Entropy of the four-colouring problem on a two-dimensional net with coordination 4, 5, 6 and 7

The infinite net has sites A, B, C and D in each cell (x,y). The bonds are A–A(0,1), A–B, A–D, A–D(0,−1), B–B(0,1), B–C, B–D, B–D(0,−1), C–C(0,1), C–D(−1,0), D–D(0,1) and their translates, where a bare letter means cell 0. Each site has one of the colours a, b, c, d, and δᵢⱼ is 1 for equal colours and 0 otherwise. The Boltzmann weight has a factor (1 − δᵢⱼ) for each bond. Z sums these weights on a box of N sites with free boundaries. Bound p = lim (ln Z)/N, the entropy per site.

Bounds are rounded outwards (lower ones down, upper ones up). Gaps and percentages come from the printed numbers.

Label sublattices by y mod 2, and give the states a, b, c, d independent probabilities (0, 1, 0, 0) on A₀ and B₁; (0, 0, 0, 1) on A₁ and B₀; (0, 1/2, 1/2, 0) on C₀; (1/2, 0, 0, 1/2) on C₁; (1, 0, 0, 0) on D₀; (0, 0, 1, 0) on D₁, which breaks no exclusion. No state has an entropy above p, so p ≥ 0.1732.

Order the sites by y, then x, then letter, and write the weight as a product of one factor W per site, which depends on that site and on a few earlier ones, its shield. Summing over the last site turns its W into a number R(shield), and so on backwards, so each site multiplies Z by between min R and max R. Moving a positive factor from some sites in one W to their translates in another leaves p unchanged, and can make R more even. Each site is numbered 0, and its shield 1, 2, … is the first k of its list, but always includes those before the semicolon, with which it interacts.
A: D(0,−1), A(0,−1); B(0,−1), C(1,−1), D(−1,0), C(0,−1), D(1,−1), B(1,−1), A(1,−1)
B: A, D(0,−1), B(0,−1); D(−1,0), C(0,−1), C(1,−1), D(1,−1), B(1,−1), B(−1,0)
C: B, D(−1,0), C(0,−1); A, B(−1,0), D(0,−1), A(−1,0), C(−1,0), C(1,−1)
D: B, A, D(0,−1); C(1,−1), D(1,−1), C, B(1,−1), D(−1,0), A(1,−1)
Shield states are listed up to permuting the colours. States that break an exclusion within the shield cannot occur, and are left out.

With nothing moved, only the sites that interact with site 0 matter.
A: With the exclusion already obeyed on 1–2, W = (1 − δ₀₁)(1 − δ₀₂), and R = 2 always.
B: With the exclusion already obeyed on 1–2 and 2–3, W = (1 − δ₀₁)(1 − δ₀₂)(1 − δ₀₃), so R(aba) = 2, R(abc) = 1.
C: W = (1 − δ₀₁)(1 − δ₀₂)(1 − δ₀₃), so R(aaa) = 3, R(aab) = R(aba) = R(abb) = 2, R(abc) = 1.
D: With the exclusion already obeyed on 1–2, 1–3 and 2–3, W = (1 − δ₀₁)(1 − δ₀₂)(1 − δ₀₃), and R = 1 always.
Hence 2 × 1 × 1 × 1 ≤ e^(4p) ≤ 2 × 2 × 3 × 1, and 0.173 ≤ p ≤ 0.622.

At k = 3, move factors from 1,3 of B to 0,3 of A.
A: With the exclusion already obeyed on 1–2, 1–3 and 2–3, W = (1 − δ₀₁)(1 − δ₀₂) · 2^δ₀₃, and R = 2 + 1 = 3 always.
B: With the exclusion already obeyed on 1–2 and 2–3, W = (1 − δ₀₁)(1 − δ₀₂)(1 − δ₀₃) · (1/2)^δ₁₃, and R = 2×1/2 = 1 always.
C: W = (1 − δ₀₁)(1 − δ₀₂)(1 − δ₀₃), so R(aaa) = 3, R(aab) = R(aba) = R(abb) = 2, R(abc) = 1.
D: With the exclusion already obeyed on 1–2, 1–3 and 2–3, W = (1 − δ₀₁)(1 − δ₀₂)(1 − δ₀₃), and R = 1 always.
Hence 3 × 1 × 1 × 1 ≤ e^(4p) ≤ 3 × 1 × 3 × 1, and 0.274 ≤ p ≤ 0.550.

Next, arbitrary moved factors are optimized for each side separately, the lower one by a local search. The upper bound is then the Markov entropy decomposition, which replaces the entropy per site by that of a site given its shield. Gaps are relative to Δ ≈ 0.411, the midpoint of the best bounds.
k | shield states | p ≥ | p ≤ | gap/Δ | time
2 | 9 | 0.173 | 0.622 | 109% | 0.1 s
3 | 9 | 0.274 | 0.550 | 67% | 0.1 s
4 | 23 | 0.274 | 0.520 | 60% | 0.1 s
5 | 69 | 0.274 | 0.511 | 58% | 0.2 s
6 | 175 | 0.375 | 0.466 | 22% | 0.2 s
7 | 539 | 0.375 | 0.460 | 21% | 0.4 s
8 | 1,342 | 0.375 | 0.448 | 18% | 2 s
9 | 3,457 | 0.375 | 0.446 | 17% | 3 s

The table's lower bounds first beat the product state's at k = 3. The Bethe approximation, 0.5952, lies 36% of Δ above the best upper bound. At k = 7, the upper bound is 0.622 with nothing moved, no better with one-site factors, 0.477 with pairs, 0.466 with triples and 0.460 with four-site factors, as with all factors.